A particle in a wavy disc with the harmonics 1 and 2

A hard wall follows (1.25ρ cos t, ρ sin t), with ρ = 1 + 0.15 cos t − 0.2 cos 2t. Bound the lowest eigenvalue λ of the continuum −∇² inside.

Bounds, including those on the sums u and v, are rounded outwards (lower ones down, upper ones up). Percentages come from the printed bounds.

The area is 1.2890625π, so Faber–Krahn gives λ ≥ 4.486. In polar coordinates, these two sums solve −∇²ψ = k²ψ exactly, for k = 2.12 and 2.16:

u = J₀(2.12r) + 0.38 J₁(2.12r) cos θ − 0.27 J₂(2.12r) cos 2θ + 0.22 J₃(2.12r) cos 3θ − 0.81 J₄(2.12r) cos 4θ + 1.5 J₅(2.12r) cos 5θ − 5.9 J₆(2.12r) cos 6θ + 14 J₇(2.12r) cos 7θ − 42 J₈(2.12r) cos 8θ
v = J₀(2.16r) + 0.42 J₁(2.16r) cos θ − 0.28 J₂(2.16r) cos 2θ + 0.23 J₃(2.16r) cos 3θ − 0.81 J₄(2.16r) cos 4θ + 1.5 J₅(2.16r) cos 5θ − 5.6 J₆(2.16r) cos 6θ + 13 J₇(2.16r) cos 7θ − 37 J₈(2.16r) cos 8θ

Along the part of the wall that symmetry doesn't repeat, with each term rounded to four decimals and left out if that gives zero:

t | r, θ | u on the wall | v on the wall
0° | 1.188, 0.0° | −0.0570 + 0.1872 − 0.1211 + 0.0484 − 0.0612 + 0.0302 − 0.0259 + 0.0114 − 0.0055 = 0.0065 | −0.0802 + 0.2018 − 0.1273 + 0.0526 − 0.0651 + 0.0328 − 0.0273 + 0.0120 − 0.0056 = −0.0063
15° | 1.200, 12.1° | −0.0699 + 0.1806 − 0.1113 + 0.0399 − 0.0420 + 0.0156 − 0.0082 + 0.0011 + 0.0007 = 0.0065 | −0.0929 + 0.1943 − 0.1170 + 0.0433 − 0.0447 + 0.0169 − 0.0086 + 0.0012 + 0.0007 = −0.0068
30° | 1.228, 24.8° | −0.0985 + 0.1621 − 0.0804 + 0.0140 + 0.0109 − 0.0196 + 0.0267 − 0.0141 + 0.0067 = 0.0078 | −0.1212 + 0.1738 − 0.0844 + 0.0152 + 0.0116 − 0.0212 + 0.0280 − 0.0148 + 0.0068 = −0.0062
45° | 1.252, 38.7° | −0.1219 + 0.1351 − 0.0276 − 0.0237 + 0.0658 − 0.0371 + 0.0214 + 0.0002 − 0.0052 = 0.0070 | −0.1443 + 0.1444 − 0.0289 − 0.0257 + 0.0699 − 0.0403 + 0.0225 + 0.0002 − 0.0053 = −0.0075
60° | 1.255, 54.2° | −0.1247 + 0.1009 + 0.0396 − 0.0518 + 0.0588 + 0.0006 − 0.0288 + 0.0154 − 0.0024 = 0.0076 | −0.1471 + 0.1077 + 0.0415 − 0.0562 + 0.0624 + 0.0007 − 0.0303 + 0.0162 − 0.0024 = −0.0075
75° | 1.235, 71.5° | −0.1050 + 0.0562 + 0.0994 − 0.0433 − 0.0191 + 0.0358 − 0.0116 − 0.0113 + 0.0063 = 0.0074 | −0.1276 + 0.0602 + 0.1042 − 0.0470 − 0.0203 + 0.0389 − 0.0122 − 0.0119 + 0.0064 = −0.0093
90° | 1.200, 90.0° | −0.0700 + 0.1220 − 0.0633 + 0.0275 − 0.0060 = 0.0102 | −0.0930 + 0.1282 − 0.0674 + 0.0289 − 0.0060 = −0.0093
105° | 1.156, 108.5° | −0.0231 − 0.0614 + 0.0946 + 0.0376 − 0.0153 − 0.0267 − 0.0080 + 0.0073 + 0.0038 = 0.0088 | −0.0464 − 0.0664 + 0.0996 + 0.0409 − 0.0163 − 0.0290 − 0.0084 + 0.0077 + 0.0039 = −0.0144
120° | 1.095, 125.8° | 0.0444 − 0.1192 + 0.0355 + 0.0386 + 0.0372 − 0.0003 − 0.0135 − 0.0063 − 0.0008 = 0.0156 | 0.0211 − 0.1297 + 0.0375 + 0.0420 + 0.0397 − 0.0004 − 0.0142 − 0.0066 − 0.0009 = −0.0115
135° | 1.012, 141.3° | 0.1411 − 0.1671 − 0.0228 + 0.0147 + 0.0319 + 0.0142 + 0.0065 − 0.0010 = 0.0175 | 0.1184 − 0.1830 − 0.0241 + 0.0161 + 0.0341 + 0.0155 + 0.0069 − 0.0010 = −0.0171
150° | 0.918, 155.2° | 0.2547 − 0.1999 − 0.0597 − 0.0071 + 0.0040 + 0.0052 + 0.0052 + 0.0020 + 0.0007 = 0.0051 | 0.2334 − 0.2203 − 0.0634 − 0.0078 + 0.0043 + 0.0057 + 0.0055 + 0.0021 + 0.0007 = −0.0398
165° | 0.842, 167.9° | 0.3486 − 0.2160 − 0.0745 − 0.0171 − 0.0121 − 0.0031 − 0.0011 − 0.0001 = 0.0246 | 0.3290 − 0.2389 − 0.0793 − 0.0188 − 0.0130 − 0.0033 − 0.0012 − 0.0001 = −0.0256
180° | 0.812, 180.0° | 0.3850 − 0.2200 − 0.0776 − 0.0194 − 0.0160 − 0.0052 − 0.0030 − 0.0009 − 0.0003 = 0.0426 | 0.3661 − 0.2437 − 0.0827 − 0.0213 − 0.0171 − 0.0057 − 0.0032 − 0.0009 − 0.0003 = −0.0088

A fine grid with a bound on the second derivative proves u ≥ 0.0049 and v ≤ −0.0061 on the whole wall. As v(0) = 1, a nodal domain of v lies inside, so λ ≤ 2.16² = 4.6656. If u were negative somewhere inside, that nodal domain would have the level 2.12², and so by Faber–Krahn an area of at least 1.286π. For r ≤ 0.1, |Jₘ(x)| ≤ (x/2)ᵐ/m! gives u ≥ J₀(0.212) − 0.042 > 0. The remaining area 1.2790625π is too small. So u is positive, and by Barta λ ≥ 2.12² = 4.4944. Linear programs for the coefficients, which must leave a margin for the gaps in the grid, give:

highest order | lower | upper | gap/upper | time
0 | 3.66 | 8.77 | 58% | 0.1 s
1 | 4.01 | 5.60 | 28% | 0.3 s
2 | 4.28 | 4.89 | 12% | 0.2 s
4 | 4.45 | 4.70 | 5.3% | 0.3 s
7 | 4.52 | 4.63 | 2.4% | 0.5 s
11 | 4.556 | 4.594 | 0.83% | 0.7 s
17 | 4.568 | 4.581 | 0.28% | 0.9 s

The best lower bound, 4.568, beats Faber–Krahn by 1.8%.